Staging in an intercalation compound, with V₂, V₃, V₄, V₅ and μ

Each gallery of an infinite layered host is empty or full, n = 0 or 1, and full galleries must be at least 2 apart. The energy is the sum over i of w = V₂nᵢ₋₂nᵢ + V₃nᵢ₋₃nᵢ + V₄nᵢ₋₄nᵢ + V₅nᵢ₋₅nᵢ − μnᵢ. Bound the least energy per gallery, E₀, over all sequences, for (V₂, V₃, V₄, V₅, μ) = (2, 8, 6, 5, 3), (2, −1, −3, 1, 1) and (1, 1, 1, 1, 4).

A sequence is a walk v → v′ on 13 states, the last five symbols, and w(x) is the cost of appending x, with × if that is forbidden. For any function u, u(v′) − u(v) telescopes, so E₀ ≥ min [w + u(v′) − u(v)] over all steps. Any cycle's mean cost is an upper bound, and the best u reaches the minimum mean cycle.

For (2, 8, 6, 5, 3), no step is cheaper than appending 1 to 00000, so E₀ ≥ −3.

v | w(0) | w(1)
00000 | 0 | −3
00001 | 0 | ×
00010 | 0 | −1
00100 | 0 | 5
00101 | 0 | ×
01000 | 0 | 3
01001 | 0 | ×
01010 | 0 | 5
10000 | 0 | 2
10001 | 0 | ×
10010 | 0 | 4
10100 | 0 | 10
10101 | 0 | ×

Write the state as abdeg. A linear program finds the best polynomial u of each degree.
Karp's algorithm finds the cycle (000001), which gives E₀ ≤ −1/2. Gaps are relative to the full range of the energy per gallery, from the minimum to the maximum mean cycle, 33/10.
Degree 1, 5 coefficients: u = e + 2g gives E₀ ≥ −1, a gap of 15%.
Degree 2, 11 coefficients: u = (a + 2b + 3d + 4e + 5g − ad − 14ae − 11ag − 2be − 15bg − 3dg)/2 gives E₀ ≥ −1/2. Then no excess Δ = w + u(v′) − u(v) + 1/2 is negative:

v | u | Δ(0) | Δ(1)
00000 | 0 | 1/2 | 0
00001 | 5/2 | 0 | ×
00010 | 2 | 0 | 0
00100 | 3/2 | 0 | 0
00101 | 5/2 | 0 | ×
01000 | 1 | 0 | 0
01001 | −4 | 0 | ×
01010 | 2 | 0 | 1/2
10000 | 1/2 | 0 | 9/2
10001 | −5/2 | 5 | ×
10010 | −9/2 | 13/2 | 23/2
10100 | 3/2 | 0 | 5
10101 | −3 | 11/2 | ×

Δ vanishes along 00001 → 00010 → 00100 → 01000 → 10000 → 00000 → 00001, which repeats (000001), which is stage 6, so E₀ = −μ/6 = −1/2. Other cycles, such as (00000101), have no excess either. In all, 10 steps on 9 states lie on such cycles. The largest eigenvalue of their adjacency matrix is the root 1.1049 of x⁸ − x² − 1, whose logarithm, 0.100, is the residual entropy per gallery. Now vary μ alone. As E₀ is concave, certificates at the crossings and limits (not shown) prove the whole table.

a ground state | E₀ | range
(0) | 0 | μ ≤ 0
(000001) | −μ/6 | 0 ≤ μ ≤ 3
(00000101) | (1 − μ)/4 | 3 ≤ μ ≤ 13
(000101) | (4 − μ)/3 | 13 ≤ μ ≤ 16
(01) | (8 − μ)/2 | μ ≥ 16

For (2, −1, −3, 1, 1), no step is cheaper than appending 1 to 01000, so E₀ ≥ −3 − 1 = −4.

v | w(0) | w(1)
00000 | 0 | −1
00001 | 0 | ×
00010 | 0 | 1
00100 | 0 | −2
00101 | 0 | ×
01000 | 0 | −4
01001 | 0 | ×
01010 | 0 | −2
10000 | 0 | 0
10001 | 0 | ×
10010 | 0 | 2
10100 | 0 | −1
10101 | 0 | ×

Karp's algorithm finds the cycle (01), which gives E₀ ≤ −1. Gaps are relative to the full range, 6/5.
Degree 1, 5 coefficients: u = (3g − 5b − 4d)/3 gives E₀ ≥ −4/3, a gap of 28%.
Degree 2, 11 coefficients: u = a + d + 2e + 2g − ad − 2ae gives E₀ ≥ −1. Then no excess Δ = w + u(v′) − u(v) + 1 is negative:

v | u | Δ(0) | Δ(1)
00000 | 0 | 1 | 2
00001 | 2 | 1 | ×
00010 | 2 | 0 | 3
00100 | 1 | 0 | 0
00101 | 3 | 0 | ×
01000 | 0 | 2 | 0
01001 | 2 | 0 | ×
01010 | 2 | 0 | 0
10000 | 1 | 0 | 2
10001 | 3 | 0 | ×
10010 | 1 | 1 | 5
10100 | 1 | 0 | 1
10101 | 3 | 0 | ×

Δ vanishes along 10101 → 01010 → 10101, which repeats (01), which is stage 2, so E₀ = (V₂ + V₄ − μ)/2 = −1. The only other such cycle, (0001), shares no state with it, so there is no residual entropy. Now vary V₄ alone.

a ground state | E₀ | range
(01) | (1 + V₄)/2 | V₄ ≤ −3
(0001) | (V₄ − 1)/4 | −3 ≤ V₄ ≤ −5/3
(001) | −2/3 | V₄ ≥ −5/3

For (1, 1, 1, 1, 4), no step is cheaper than appending 1 to 00000, so E₀ ≥ −4.

v | w(0) | w(1)
00000 | 0 | −4
00001 | 0 | ×
00010 | 0 | −3
00100 | 0 | −3
00101 | 0 | ×
01000 | 0 | −3
01001 | 0 | ×
01010 | 0 | −2
10000 | 0 | −3
10001 | 0 | ×
10010 | 0 | −2
10100 | 0 | −2
10101 | 0 | ×

Karp's algorithm finds the cycle (01), which gives E₀ ≤ −1. Gaps are relative to the full range, 1.
Degree 1, 5 coefficients: u = (b + 2d + 5e + 8g)/3 gives E₀ ≥ −4/3, a gap of 33%.
Degree 2, 11 coefficients: u = a + b + d + 2e + 3g − ae − ag − bg gives E₀ ≥ −1. Then no excess Δ = w + u(v′) − u(v) + 1 is negative:

v | u | Δ(0) | Δ(1)
00000 | 0 | 1 | 0
00001 | 3 | 0 | ×
00010 | 2 | 0 | 0
00100 | 1 | 1 | 0
00101 | 4 | 0 | ×
01000 | 1 | 1 | 0
01001 | 3 | 0 | ×
01010 | 3 | 0 | 0
10000 | 1 | 0 | 0
10001 | 3 | 0 | ×
10010 | 2 | 0 | 1
10100 | 2 | 0 | 0
10101 | 4 | 0 | ×

Δ vanishes along 10101 → 01010 → 10101, which repeats (01), which is stage 2, so E₀ = (V₂ + V₄ − μ)/2 = −1. Other cycles, such as (001) and (000101), have no excess either. In all, 11 steps on 10 states lie on such cycles. The largest eigenvalue of their adjacency matrix is the root 1.2106 of x⁶ − x⁴ − 1, whose logarithm, 0.191, is the residual entropy per gallery. Now vary μ alone.

a ground state | E₀ | range
(0) | 0 | μ ≤ 0
(000001) | −μ/6 | 0 ≤ μ ≤ 3/2
(00000101) | (1 − 2μ)/8 | 3/2 ≤ μ ≤ 5/2
(001) | (1 − μ)/3 | 5/2 ≤ μ ≤ 4
(01) | (2 − μ)/2 | μ ≥ 4